Enclosing the natural occupation numbers of PSe⁺

PSe⁺ has a bond of 1.96 Å, with z pointing from P to Se. Ĥ is the Coulomb Hamiltonian of 10 electrons (38 more are frozen) in 8 orbitals: 10σ² 11σ² 12σ² 5π⁴ of Hartree–Fock (RHF) in cc-pVTZ, and the span of their 3 most occupied MP2 natural virtuals. Its rounded integrals define a finite-basis problem, not the continuum one. Energies are in mEh, with totals counted from E(RHF) = −2740.349 Eh. The Fock levels are 10σ −1248 (64% on Se), 11σ −936 (56% on P), 12σ −705 (54% on P), 5π −662 (66% on Se), 6π −203 (63% on P) and 13σ 83 (54% on P). Percentages are uncertified weights of orbitals on atoms and, below, of vectors in excitations i → a of the RHF determinant (only the largest are listed).

ψ is the lowest of 328 ¹A₁ states (in C₂v), and n₁ ≥ … ≥ n₈ are the eigenvalues of its spin-summed one-electron density matrix. Given sharp floors L under its energy and β under the next level, bound them from the energies E and occupations of trial states φ: the normalized Møller–Plesset wavefunctions through a given order. Bounds are rounded outwards. Widths are taken from the printed bounds; other table entries, intermediate steps and diagnostics use unrounded values.

As an exception, sums of occupations come from their rounded bounds. The margin (±) from Weyl's inequality is rounded up.

The second ¹A₁ level (94% 5π → 6π), rounded down, is β = 110. A verified Cholesky factorization of Ĥ − β plus a rank-one term proves that only ψ lies below it (this step needs the whole matrix, and is not timed below). A converged Temple bound gives L ≈ −95.213. By Eckart, the angle between φ and ψ has sin²θ ≤ (E − L)/(β − L). Half of any orbital's occupation is a probability, sin²α, and no measurement separates two states by more than their angle, so α moves by at most θ. By min–max this holds for each n_k.

Order 2 lies 2.4546 above L, so θ ≤ arcsin √(2.4546/205.213) ≈ 0.1096. Its n₆ = 0.0686 has α = 0.1863, so ψ's lies between 2 sin²(0.1863 − θ) and 2 sin²(0.1863 + θ), in [0.011, 0.171]. Its n₅ = 1.9386 has α = 1.3946, so ψ's lies between 2 sin²(1.3946 − θ) and 2 sin²(1.3946 + θ), in [1.841, 1.992]. Weyl's inequality with the trace distance gives only n₆ = 0.0686 ± 0.219, which does not even prove it positive. The last column divides by the uncertified true n₆ = 0.0863.
φ | dimension | ms to find φ | E − L | θ ≤ | true θ (uncertified) | n₅ of φ | of ψ | n₆ of φ | of ψ | width/n₆
RHF | 1 | <0.1 | 95.2 | 0.750 | 0.32 | 2 | [1.072, 2] | 0 | [0, 0.928] | 11
order 1 | 44 | 0.5 | 13.0 | 0.255 | 0.12 | 1.9465 | [1.668, 2] | 0.0585 | [0, 0.343] | 4.0
order 2 | 251 | 0.7 | 2.45 | 0.110 | 0.061 | 1.9386 | [1.841, 1.992] | 0.0686 | [0.011, 0.171] | 1.9
order 3 | 328 | 0.9 | 0.637 | 0.0558 | 0.035 | 1.9307 | [1.884, 1.966] | 0.0776 | [0.040, 0.127] | 1.0
order 4 | 328 | 1 | 0.182 | 0.0298 | 0.020 | 1.9274 | [1.903, 1.949] | 0.0811 | [0.059, 0.107] | 0.56
order 6 | 328 | 1 | 0.0184 | 0.00946 | 0.0068 | 1.9239 | [1.916, 1.931] | 0.0847 | [0.077, 0.093] | 0.19
order 8 | 328 | 2 | 0.00207 | 0.00318 | 0.0023 | 1.9227 | [1.9202, 1.9252] | 0.0858 | [0.0832, 0.0885] | 0.061

With order 8's θ ≤ 0.00318:
occupation | φ's natural orbital | in φ | α | in ψ
n₁ | 91% 10σ | 1.9950 | 1.5207 | [1.9943, 1.9957]
n₂ | 87% 11σ | 1.9850 | 1.4842 | [1.9839, 1.9862]
n₃ | 86% 12σ | 1.9703 | 1.4487 | [1.9687, 1.9719]
n₄, n₅ | 100% 5π | 1.9227 | 1.3730 | [1.9202, 1.9252]
n₆, n₇ | 100% 6π | 0.0858 | 0.2087 | [0.0832, 0.0885]
n₈ | 100% 13σ | 0.0325 | 0.1278 | [0.0308, 0.0342]

The weak occupations, from n₆ on, add up to [0.197, 0.212], while 10 less the others gives [0.195, 0.213]. Between 0.02 and 1.98, a common rule for choosing active orbitals, lie n₃ to n₈, and provably no others. Lowering L by 0.1 would widen n₆ to [0.068, 0.105], by 1 to [0.038, 0.152] and by 10 to [0, 0.342].

Varying P–Se, with new orbitals, order 8 gives:
P–Se | E − L | β − L | θ ≤ | n₅ of φ | of ψ | n₆ of φ | of ψ
1.70 Å | 0.000184 | 283 | 0.000807 | 1.9541 (5π) | [1.95361, 1.95458] | 0.0544 (6π) | [0.0539, 0.0550]
1.96 Å | 0.00207 | 205 | 0.00318 | 1.9227 (5π) | [1.9202, 1.9252] | 0.0858 (6π) | [0.0832, 0.0885]
2.30 Å | 1.13 | 134 | 0.0920 | 1.8554 (5π) | [1.746, 1.936] | 0.1529 (6π) | [0.069, 0.265]
2.60 Å | – | – | no bound | – | – | – | –
3.10 Å | – | – | no bound | – | – | – | –